Two-electron density-matrix bounds for HAsPH with its H1–P–As–H2 dihedral at 150°, (6e, 6o)

The model geometry is planar Cs, with these bond lengths in Å: As–P 2.13; P–H1 1.44; As–H2 1.53. Angles: H1–P–As 93°, H2–As–P 93°. Dihedral: H1–P–As–H2 180°. From there the two halves turn rigidly about As–P, until the dihedral H1–P–As–H2 is 150°. H is the Coulomb Hamiltonian of 6 electrons in the 6 natural orbitals of a singlet CASSCF/cc-pVDZ solution, with 22 inner orbitals kept full. This finite model is defined by its integrals in double precision, and its lower bounds say nothing about the continuum.

Orbitals (main atomic weights):
1: σ(As–P, As–H2); As 4p 52%, H2 1s 26%
2: σ(As–P, As–H2); As 4p 44%, P 3p 30%
3: π(As–P); P 3p 50%, As 4p 49%
4: π*(As–P); As 4p 50%, P 3p 48%
5: σ*(As–P); As 4p 50%, P 3p 29%
6: σ*(As–H2); H2 1s 35%, As 4p 35%

The determinant Φ with occupations |222000⟩ lies at −2576.0353 hartree. E is H's lowest singlet eigenvalue, in millihartree (mEh) from there, and −E will be called the correlation energy. How closely does each positivity condition bound E, and what does it forbid?

Energy bounds are rounded outwards (lower ones down, upper ones up). The gaps and percentages that follow come from the printed numbers, and are rounded down where marked ≥.

⟨H⟩ is linear in the one- and two-electron density matrices (the moments), so its minimum under conditions that every state obeys is a lower bound, here certified in interval arithmetic. The minimizing moments are called the optimum. With annihilators a, occupations n = a†a and their total N, ⟨B†B⟩ ≥ 0 for any linear combination B of monomials aa (D), a†a† (Q) or a†a (G). For aaa (T1) or a†aa (T2), the three-electron terms cancel in ⟨B†B + BB†⟩ ≥ 0. The moments are spin-invariant, and obey the sum rules ⟨X(N − 6)⟩ = ⟨XS_z⟩ = 0 for X = 1 or a†a. So the 6 electrons form 6 singlet and 9 triplet pairs, as do the 6 holes. The 372 distinct moments fill blocks of these sizes.
operators | size
D, Q, spin 0 | 21
D, Q, spin 1 | 15
G, spin 0 | 36
G, spin 1 | 36
T1, spin 1/2 | 70
T1, spin 3/2 | 20
T2, spin 1/2 | 216
T2, spin 3/2 | 90

H couples Φ by V = 96 mEh to a function with occupations |220200⟩ that lies Δ = 290 above it, so those two alone reach about Δ/2 − √(V² + Δ²/4) = −29. Full CI (175 singlet functions) gives a state Ψ with the leading weights |222000⟩ 0.905, |220200⟩ 0.058, |211110⟩ 0.0086, |112011⟩ 0.0057, |022002⟩ 0.0038, |202020⟩ 0.0036 and occupations 1.973, 1.968, 1.864, 0.137, 0.031, 0.028. Ψ proves E ≤ −66.2957 and is numerically exact, so a lower bound's gap to that is its own slack. Among cheaper upper bounds, CISD (55 functions) gives −62.8, CISDT (120 functions) gives −62.8 and CISDTQ (165 functions) gives −66.251.

In the ladder, Pauli caps each spin orbital at one electron. An eigenvalue is the least value of a condition's mean square over B with coefficients of norm 1, and the last column has those below −10⁻⁵ of the next two conditions, at each optimum.
conditions | E ≥ | gap | gap over −E | seconds | eigenvalues
D | −1293 | 1226.7043 | 1850% | 0.04 | Q −2.0, G −6.0
D+Pauli | −836 | 769.7043 | 1161% | 0.04 | Q −1.0, G −3.3
DQ | −194.6 | 128.3043 | 194% | 0.05 | G −0.70, T1 −0.22
DG | −71.51 | 5.2143 | 7.9% | 0.08 | Q −0.037, T1 −0.033
DQG | −69.94 | 3.6443 | 5.5% | 0.1 | T1 −0.0057, T2 −0.0088
DQG+T1 | −67.245 | 0.9493 | 1.4% | 0.2 | T2 −0.0019
DQG+T2 | −66.4142 | 0.1185 | 0.18% | 1.1 | –
DQG+T1+T2 | −66.4134 | 0.1177 | 0.18% | 1.1 | –

D alone lets orbital 1 [σ(As–P, As–H2)] hold 2.74 electrons, and Pauli closes 37% of the D gap.

The D+Pauli optimum violates Q, for example on orbitals 1, 2 [σ(As–P, As–H2)]. Take B₁ = a†₂↑a†₂↓ and B₂ = a†₁↑a†₁↓.
rounded mean of | Ψ | D+Pauli
B₁†B₁ = (1−n₂↑)(1−n₂↓) = 1 − n₂↑ − n₂↓ + n₂↑n₂↓ | 0.007 | 0.652
B₂†B₂ = (1−n₁↑)(1−n₁↓) = 1 − n₁↑ − n₁↓ + n₁↑n₁↓ | 0.006 | 0.417
B₁†B₂ = a₂↓a₂↑a†₁↑a†₁↓ = a†₁↑a†₁↓a₂↓a₂↑ | 0.005 | −1.313
In the last column the cross term's size exceeds the Cauchy–Schwarz limit √(0.652×0.417) = 0.521. For B = B₁ + B₂, ⟨B†B⟩ = 0.652 + 0.417 − 2×1.313 = −1.557, against 0.023 in Ψ. In all, Q closes 83% of the D+Pauli gap. Imposing this 2×2 block alone gives E ≥ −779, or 8.9% of the gain from Q. All of Q on these 2 orbitals gives E ≥ −586, or 39% of that gain.

The DQ optimum violates G, for example on orbitals 2 [σ(As–P, As–H2)], 3 [π(As–P)], 4 [π*(As–P)] and 5 [σ*(As–P)]. Take B₁ = a†₄↑a₃↑, B₂ = a†₃↓a₄↓ and B₃ = a†₂↑a₅↑.
rounded mean of | Ψ | DQ
B₁†B₁ = n₃↑(1−n₄↑) = n₃↑ − n₃↑n₄↑ | 0.930 | 0.904
B₂†B₂ = (1−n₃↓)n₄↓ = n₄↓ − n₃↓n₄↓ | 0.067 | 0.096
B₃†B₃ = (1−n₂↑)n₅↑ = n₅↑ − n₂↑n₅↑ | 0.010 | 0.059
B₁†B₂ = a†₃↑a₄↑a†₃↓a₄↓ = a†₃↑a†₃↓a₄↓a₄↑ | −0.234 | −0.310
B₁†B₃ = a†₃↑a₄↑a†₂↑a₅↑ = −a†₂↑a†₃↑a₅↑a₄↑ | 0.029 | 0.254
B₂†B₃ = a†₄↓a₃↓a†₂↑a₅↑ = −a†₂↑a†₄↓a₅↑a₃↓ | −0.009 | 0.003
For B = B₁ + 2B₂ − 2B₃, the last column gives ⟨B†B⟩ = 0.904 + 4×0.096 + 4×0.059 − 4×0.310 − 4×0.254 − 8×0.003 = −0.756, against 0.258 in Ψ. In all, G closes 97% of the DQ gap. Imposing this 3×3 block alone gives E ≥ −179.8, or 12% of the gain from G. All of G on these 4 orbitals gives E ≥ −154.8, or 32% of that gain.

The DG optimum violates Q, for example on orbitals 1 [σ(As–P, As–H2)], 3 [π(As–P)] and 4 [π*(As–P)]. Take B₁ = a†₄↑a†₄↓, B₂ = a†₃↑a†₃↓ and B₃ = a†₁↑a†₁↓.
rounded mean of | Ψ | DG
B₁†B₁ = (1−n₄↑)(1−n₄↓) = 1 − n₄↑ − n₄↓ + n₄↑n₄↓ | 0.923 | 0.921
B₂†B₂ = (1−n₃↑)(1−n₃↓) = 1 − n₃↑ − n₃↓ + n₃↑n₃↓ | 0.060 | 0.071
B₃†B₃ = (1−n₁↑)(1−n₁↓) = 1 − n₁↑ − n₁↓ + n₁↑n₁↓ | 0.006 | 0.005
B₁†B₂ = a₄↓a₄↑a†₃↑a†₃↓ = a†₃↑a†₃↓a₄↓a₄↑ | −0.234 | −0.248
B₁†B₃ = a₄↓a₄↑a†₁↑a†₁↓ = a†₁↑a†₁↓a₄↓a₄↑ | −0.010 | −0.045
B₂†B₃ = a₃↓a₃↑a†₁↑a†₁↓ = a†₁↑a†₁↓a₃↓a₃↑ | 0.003 | −0.006
For B = B₁ + 3B₂ + 3B₃, the last column gives ⟨B†B⟩ = 0.921 + 9×0.071 + 9×0.005 − 6×0.248 − 6×0.045 − 18×0.006 = −0.261, against 0.107 in Ψ. In all, Q closes 30% of the DG gap. Imposing this 3×3 block alone gives E ≥ −71.39, or 7.6% of the gain from Q. All of Q on these 3 orbitals gives E ≥ −71.34, or 11% of that gain.

The DQG optimum violates T1, for example on orbitals 1, 2 [σ(As–P, As–H2)], 5 [σ*(As–P)] and 6 [σ*(As–H2)]. Take B₁ = a₅↑a₁↓a₁↑ and B₂ = a₆↑a₂↑a₁↓ (braces are anticommutators).
rounded mean of | Ψ | DQG
{B₁†, B₁} = n₁↑n₁↓n₅↑ + (1−n₁↑)(1−n₁↓)(1−n₅↑) = 1 − n₁↑ − n₁↓ − n₅↑ + n₁↑n₁↓ + n₁↑n₅↑ + n₁↓n₅↑ | 0.0132 | 0.0171
{B₂†, B₂} = n₁↓n₂↑n₆↑ + (1−n₁↓)(1−n₂↑)(1−n₆↑) | 0.0057 | 0.0031
{B₁†, B₂} = −[n₁↓ + (1−n₁↓)]a†₁↑a†₅↑a₆↑a₂↑ = −a†₁↑a†₅↑a₆↑a₂↑ | 0.0072 | 0.0086
In the last column the cross term's size exceeds the Cauchy–Schwarz limit √(0.0171×0.0031) = 0.0073. For B = B₁ − 2B₂, ⟨B†B + BB†⟩ = 0.0171 + 4×0.0031 − 4×0.0086 = −0.0049, against 0.0072 in Ψ. In all, T1 closes 74% of the DQG gap. Imposing this 2×2 block alone gives E ≥ −69.89, or 1.9% of the gain from T1. All of T1 on these 4 orbitals gives E ≥ −69.36, or 22% of that gain.

The DQG optimum violates T2, for example on orbitals 2 [σ(As–P, As–H2)], 3 [π(As–P)], 4 [π*(As–P)] and 5 [σ*(As–P)]. Take B₁ = a†₅↓a₄↓a₄↑ and B₂ = a†₂↑a₄↑a₃↑.
rounded mean of | Ψ | DQG
{B₁†, B₁} = n₄↑n₄↓(1−n₅↓) + (1−n₄↑)(1−n₄↓)n₅↓ = n₅↓ + n₄↑n₄↓ − n₄↑n₅↓ − n₄↓n₅↓ | 0.0669 | 0.0741
{B₂†, B₂} = (1−n₂↑)n₃↑n₄↑ + n₂↑(1−n₃↑)(1−n₄↑) | 0.0025 | 0.0006
{B₁†, B₂} = −[n₄↑ + (1−n₄↑)]a†₂↑a†₄↓a₅↓a₃↑ = −a†₂↑a†₄↓a₅↓a₃↑ | −0.0084 | −0.0113
In the last column the cross term's size exceeds the Cauchy–Schwarz limit √(0.0741×0.0006) = 0.0067. For B = B₁ + 5B₂, ⟨B†B + BB†⟩ = 0.0741 + 25×0.0006 − 10×0.0113 = −0.0239, against 0.0454 in Ψ. In all, T2 closes 97% of the DQG gap. Imposing this 2×2 block alone gives E ≥ −69.91, or 0.9% of the gain from T2. All of T2 on these 4 orbitals gives E ≥ −69.74, or 5.7% of that gain.

T2 closes 88% of the DQG+T1 gap. Its eigenvalue −0.0019 at that optimum belongs to B = 0.60 a†₃↓a₄↓a₃↑ − 0.39 n₃↑a₄↑ − 0.34 n₄↑a₃↑ − 0.33 a†₄↓a₄↑a₃↓ + 0.20 n₃↓a₄↑ + …

The optima's moments, here and above, are uncertified. In this selection, n with no arrow counts both spins, and S is an orbital's spin.
rounded mean of | Ψ | DQG+T1+T2 | DQG+T1 | DQG | DQ
n₁ | 1.973 | 1.973 | 1.972 | 1.970 | 1.893
n₂ | 1.968 | 1.967 | 1.966 | 1.965 | 1.853
n₃ | 1.864 | 1.864 | 1.862 | 1.853 | 1.808
n₄ | 0.137 | 0.137 | 0.138 | 0.148 | 0.192
n₅ | 0.031 | 0.032 | 0.033 | 0.035 | 0.164
n₆ | 0.028 | 0.028 | 0.028 | 0.030 | 0.090
a†₄↑a†₄↓a₃↓a₃↑ | −0.234 | −0.234 | −0.235 | −0.246 | −0.310
a†₆↑a†₆↓a₁↓a₁↑ | −0.065 | −0.065 | −0.067 | −0.081 | −0.176
a†₅↑a†₅↓a₂↓a₂↑ | −0.063 | −0.064 | −0.065 | −0.080 | −0.223
S₃·S₄ | −0.009 | −0.009 | −0.009 | −0.007 | 0.000
S₁·S₂ | −0.007 | −0.007 | −0.007 | −0.004 | −0.028

So −66.4134 ≤ E ≤ −66.2957. CISD provably holds at least 62.8/69.94 ≥ 89.7% of the correlation energy by DQG, and 62.8/66.4134 ≥ 94.5% by DQG+T1+T2.